Coupled CH₃ and BH₃ tops in methylamine borane

In methylamine borane (SMILES [BH3-][NH2+]C), top 1 is a CH₃ on N and top 2 a BH₃ on N. Let φᵢ be top i's angle from the potential's minimum, right-handed about the bond that points out to it. With pᵢ = −i∂/∂φᵢ, yᵢ = 1 − cos 3φᵢ and sᵢ = sin 3φᵢ, the model on the torus is, in cm⁻¹,

H = 6.2p₁² + 5.08p₂² − 1.75p₁p₂ + 453y₁ + 480y₂ + 66y₁y₂ − 80s₁s₂.

The potential was fitted to MP2/def2-TZVP energies of relaxed structures (rms error 10 cm⁻¹), and the kinetic terms come from the moments of inertia; the rounded numbers define H. Each pᵢ is conserved modulo 3. Let E(σ₁,σ₂) be the lowest level with pᵢ ≡ σᵢ, and bound E(0,0), E(1,0), E(0,1), E(1,1) and E(1,−1) well enough to order them. All claims are about this model, not about experiment.

Bounds, including derived ones and the separated tops' levels, are rounded outwards (lower ones down, upper ones up), unless marked ≈. The percentage comes from the printed numbers.

First separate the tops, using −1.75p₁p₂ ≥ −0.875(p₁² + p₂²), 66y₁y₂ ≥ 0 and −80s₁s₂ ≥ −40(s₁² + s₂²). Then H ≥ h₁ + h₂, with h₁ = 5.325p₁² + 453y₁ − 40s₁² and h₂ = 4.205p₂² + 480y₂ − 40s₂². Plane waves with a bounded tail give their two lowest levels from below: h₁ has 93.18 and 276.174 for σ = 0, and 93.18 and 276.17 for σ = ±1; h₂ has 85.866 and 254.91 for σ = 0, and 85.866 and 254.91 for σ = ±1. The sum of the two tops' lowest levels bounds a sector's lowest level. The smaller sum with one top excited, β, bounds its next level.

In every sector the separable bound is 179.046, and β = 348.09.

Against the upper bound E(0,0) ≤ 211.502209 found below, this is 32.5 too low (15% of E(0,0), in 400 ms), whereas the product state closest to the last Ritz vector below gives E(0,0) ≤ 211.5111, 0.0089 higher. Switching on one coupling at a time (uncertified), −1.75p₁p₂ moves the level by −0.62 and leaves a slack of 16; 66y₁y₂ moves the level by 0.89 and leaves a slack of 0.89; −80s₁s₂ moves the level by −0.59 and leaves a slack of 15.

In waves with pᵢ = σᵢ + 3kᵢ, the diagonal is the kinetic energy plus 999, and the elements for a step in (p₁, p₂) are −259.5 for ±(3, 0), −273 for ±(0, 3), 36.5 for ±(3, 3) and −3.5 for ±(3, −3). Keep |kᵢ| ≤ M. The Ritz vector's mean and variance, evaluated exactly, go into Temple's inequality with β. In the table it first beats the separable bound at M = 3, where it is 212.496 − 1045.2/(348.09 − 212.496) ≈ 204.79 for E(0,0). Differences between sectors are taken before the levels' bounds are rounded.

M | E(0,0) | E(1,0) − E(0,0) | E(0,1) − E(0,0) | E(1,1) − E(1,−1) | time
1 | [−2360, 328] | [−3443, 2692] | [−3328, 2691] | [−4222, 4978] | 8 ms
2 | [144, 226] | [−86, 84] | [−86, 84] | [−93, 94] | 20 ms
3 | [204.7, 212.5] | [−9, 8] | [−9, 9] | [−11, 11] | 40 ms
4 | [211.15, 211.54] | [−0.45, 0.39] | [−0.52, 0.40] | [−0.7, 0.7] | 60 ms
5 | [211.4934, 211.5029] | [−0.012, 0.010] | [−0.016, 0.010] | [−0.019, 0.019] | 70 ms
6 | [211.50208, 211.50222] | [0.00001, 0.00031] | [−0.00025, 0.00016] | [−0.00031, 0.00031] | 100 ms
7 | [211.502206, 211.502209] | [0.0001718, 0.0001743] | [1.56×10⁻⁵, 1.95×10⁻⁵] | [−3.0×10⁻⁶, 3.0×10⁻⁶] | 100 ms
8 | [211.502208, 211.502209] | [0.00017315, 0.00017317] | [1.8232×10⁻⁵, 1.8255×10⁻⁵] | [−1.8×10⁻⁸, 1.8×10⁻⁸] | 200 ms
9 | [211.502208, 211.502209] | [0.00017316, 0.00017317] | [1.8248×10⁻⁵, 1.8249×10⁻⁵] | [−1.9×10⁻¹⁰, −0.4×10⁻¹⁰] | 300 ms
10 | [211.502208, 211.502209] | [0.00017316, 0.00017317] | [1.8248×10⁻⁵, 1.8249×10⁻⁵] | [−1.1362×10⁻¹⁰, −1.1323×10⁻¹⁰] | 300 ms
11 | [211.502208, 211.502209] | [0.00017316, 0.00017317] | [1.8248×10⁻⁵, 1.8249×10⁻⁵] | [−1.1343×10⁻¹⁰, −1.1342×10⁻¹⁰] | 500 ms

The sign of E(1,0) − E(0,0) is fixed at M = 6, the sign of E(0,1) − E(0,0) is fixed at M = 7 and the sign of E(1,1) − E(1,−1) is fixed at M = 9. The last row's bounds also put E(1,0) − E(0,1) in [0.00015491, 0.00015492] and E(1,1) − E(1,0) in [1.8248×10⁻⁵, 1.8249×10⁻⁵], so the order in methylamine borane is E(0,0) < E(0,1) < E(1,0) < E(1,1) < E(1,−1). The splitting E(1,0) − E(0,0) is 5.1912 to 5.1916 MHz. For independent tops the splittings would add; here the mean of E(1,±1) departs from that by an amount in [−5.26×10⁻¹¹, −5.25×10⁻¹¹]. Alone, and uncertified, −1.75p₁p₂ would make E(1,1) − E(1,−1) equal to −2.5×10⁻¹⁰, and −80s₁s₂ to 9.4×10⁻¹³.

Gaps and ratios use the printed bounds unless stated. Intermediate decimals and uncertified values are each rounded from full precision. The conclusions use the row M = 11.